Whole electrons as constraints: phosphaethene (H₂CPH) as the C–P bond stretches, (6e, 6o)

The model geometry is planar Cs, with these bond lengths in Å: C–P 1.67; C–H1 1.09; C–H2 1.09; P–H3 1.43. Angles: H1–C–P 119°, H2–C–P 125°, H3–P–C 97°. Dihedral: H1–C–P–H3 180°. From there C–P is set to r = 1.67, 3.3, 4.2 and 5.3 Å, the pieces moving rigidly. At each point H is the Coulomb Hamiltonian of 6 electrons in the 6 active orbitals of a ¹A′ CASSCF/def2-SVP solution, with 9 inner orbitals (8 a′, 1 a″) kept full. This finite model is defined by its integrals in double precision, and its lower bounds say nothing about the continuum.

The active orbitals are rotated to diagonalize their Löwdin population on one side of the bond, A (C, H1 and H2), assigned to A if that exceeds ½, and made natural within each side. At 5.3 Å, A has orbitals 1, 2, 3 and 4 of these (Cs labels):
1 (a′): σ(C–H2); H2 1s 43%, C 2p 36%
2 (a′): on C; C 2p 76%, C 2s 22%
3 (a″): C 2pπ
4 (a′): σ*(C–H2); H2 1s 53%, C 2p 30%
5 (a″): P 3pπ
6 (a′): P 3p

E(r) is H's lowest singlet eigenvalue, in millihartree (mEh) from −380.245 hartree, and the stretching energy is E(5.3 Å) − E(1.67 Å). Do the density-matrix lower bounds share out fractions of an electron, and what does it buy to forbid that?

Energy bounds are rounded outwards (lower ones down, upper ones up). The gaps and percentages that follow come from the printed numbers, and are rounded up where marked ≤.

⟨H⟩ is linear in the one- and two-electron density matrices (the moments), so its minimum under conditions that every state obeys is a lower bound, here certified in interval arithmetic. The minimizing moments are called the optimum. With annihilators a, occupations n = a†a and their total N, ⟨B†B⟩ ≥ 0 for any linear combination B of monomials aa (D), a†a† (Q) or a†a (G). For aaa (T1) or a†aa (T2), the three-electron terms cancel in ⟨B†B + BB†⟩ ≥ 0. The moments are spin-invariant, and obey the sum rules ⟨X(N − 6)⟩ = ⟨XS_z⟩ = 0 for X = 1 or a†a.

A count K, meaning a sum of occupations with integer coefficients, has integer eigenvalues, so ⟨(K − j)(K − j − 1)⟩ ≥ 0 for every whole j. This cut is linear in the moments. It says that if ⟨K⟩ has the fractional part f, then K's variance is at least f(1 − f), where G only asks for 0.

Full CI gives a numerically exact trial state Ψ, and a stretching energy of 171.996 mEh. Each lower bound below is followed by its gap to the trial energy, as a share of that. N_A counts the active electrons on A, and is listed by its mean and variance (rounded and uncertified).
r | E ≤ | N_A in Ψ | E ≥ by DQG | its N_A | E ≥ by DQG+T1+T2 | its N_A
1.67 Å | −0.211 | 3.974, 0.609 | −5.39 (3.0%) | 3.972, 0.589 | −0.413 (0.12%) | 3.974, 0.607
3.3 Å | 165.022 | 4.014, 0.050 | 159.37 (3.3%) | 4.014, 0.055 | 164.860 (0.094%) | 4.013, 0.050
4.2 Å | 171.142 | 4.001, 0.004 | 168.94 (1.3%) | 4.001, 0.006 | 171.129 (0.0076%) | 4.001, 0.004
5.3 Å | 171.785 | 4.000, 0.000 | 170.341 (0.84%) | 4.000, 0.000 | 171.783 (≤ 0.0012%) | 4.000, 0.000
At 5.3 Å neither optimum clearly breaks the cut for N_A, but other counts can still be too sharp.

At 5.3 Å, Ψ has the leading weights |211011⟩ 0.988, |011211⟩ 0.0076, |111111⟩ 0.0027, |021111⟩ 0.00065 (digits are occupations), and the mean occupations 1.98, 1.00, 1.00, 0.02, 1.00, 1.00. The DQG optimum has 1.98, 1.00, 1.00, 0.02, 1.00, 1.00. A search over coefficients 0 and ±1 now adds, at first one at a time, cuts that are violated by over 0.001 (n with no arrow counts both spins). Each line describes the optimum under the cuts above it, only the first few are shown, and a sum marked ≈ was taken before rounding. From DQG, each line's cut is the best of up to six tried.

From DQG, where E ≥ 170.341:
K = n₁↓ + n₂↑ + n₃↑ + n₄↓ + n₅↑ − n₁↑ − n₂↓ − n₄↑ − n₆↓ has the mean 0.4979 and the variance 0.2445, below 0.4979×0.5021 = 0.2500 (in Ψ, 0.5000 and 0.2685). Imposing ⟨K(K − 1)⟩ ≥ 0 gives E ≥ 170.359, with 1.2% of the gap closed.
K = n₁↓ + n₄↓ + n₅ − n₁↑ − n₃↓ − n₄↑ has the mean 0.5017 and the variance 0.2465, below 0.5017×0.4983 = 0.2500 (in Ψ, 0.5000 and 0.2614). Imposing ⟨K(K − 1)⟩ ≥ 0 gives E ≥ 170.388, with 3.3% of the gap closed so far.
K = n₁↑ + n₂↓ + n₃↓ + n₄↑ + n₅↓ + n₆↓ − n₁↓ − n₂↑ − n₃↑ − n₄↓ − n₅↑ has the mean 0.4999 and the variance 0.2413, below 0.4999×0.5001 = 0.2500 (in Ψ, 0.5000 and 0.2782). Imposing ⟨K(K − 1)⟩ ≥ 0 gains next to nothing.
K = n₁↓ + n₂ + n₄ + n₆ − n₃ − n₅ has the mean 1.0150 and the variance 0.0112, below 0.0150×0.9850 = 0.0148 (in Ψ, 1.0099 and 0.0098). Imposing ⟨(K − 1)(K − 2)⟩ ≥ 0 gains next to nothing.
K = n₁↑ + n₂↓ + n₃↓ + n₄↑ + n₅↓ + n₆↓ − n₁↓ − n₂↑ − n₃↑ − n₄↓ − n₆↑ has the mean 0.5003 and the variance 0.2465, below 0.5003×0.4997 = 0.2500 (in Ψ, 0.5000 and 0.2782). Imposing ⟨K(K − 1)⟩ ≥ 0 gives E ≥ 170.400, with 4.1% of the gap closed so far.

At 3.3 Å, the orbitals are 1 [σ(C–H2), a′], 2 [on C, a′], 3 [C 2pπ, a″], 4 [σ*(C–H2), a′], 5 [P 3pπ, a″] and 6 [P 3p, a′], with the first 4 on A. Ψ has the leading weights |211011⟩ 0.937, |221010⟩ 0.030, |201012⟩ 0.016, |011211⟩ 0.0073, and the mean occupations 1.98, 1.02, 1.00, 0.02, 1.00, 0.98. The DQG optimum has 1.98, 1.02, 0.99, 0.02, 1.00, 0.98.

From DQG, where E ≥ 159.37:
K = n₂ + n₆ − n₁↓ has the mean 1.0161 and the variance 0.0107, below 0.0161×0.9839 = 0.0158 (in Ψ, 1.0103 and 0.0127). Imposing ⟨(K − 1)(K − 2)⟩ ≥ 0 gains next to nothing.
K = n₁↑ + n₂↓ + n₄↑ − n₁↓ − n₄↓ has the mean 0.5107 and the variance 0.2473, below 0.5107×0.4893 = 0.2499 (in Ψ, 0.5076 and 0.2583). Imposing ⟨K(K − 1)⟩ ≥ 0 gives E ≥ 159.41, with 0.7% of the gap closed so far.

The lower bounds after up to 41 such cuts each (at most 12 a round), with the share of each gap that the cut for N_A alone closes, and that all of them close (– if the search found none violated by over 0.001 at the start, or there was no gap):
r | DQG and cuts | N_A alone | all cuts | DQG+T1+T2 and cuts | N_A alone | all cuts
1.67 Å | −5.36 (3.0%) | – | 0.6% | −0.413 (0.12%) | – | –
3.3 Å | 159.42 (3.3%) | – | 0.9% | 164.860 (0.094%) | – | –
4.2 Å | 169.01 (1.2%) | – | 3.2% | 171.129 (0.0076%) | – | –
5.3 Å | 170.471 (0.76%) | – | 9.0% | 171.783 (≤ 0.0012%) | – | –

At 5.3 Å, DQG with cuts (4.5 s, the whole search included) is still looser than DQG+T1+T2 without (0.7 s). In this orbital space the stretching energy is at least 170.341 − (−0.211) = 170.552 mEh by DQG, and at least 171.783 − (−0.211) = 171.994 by DQG+T1+T2.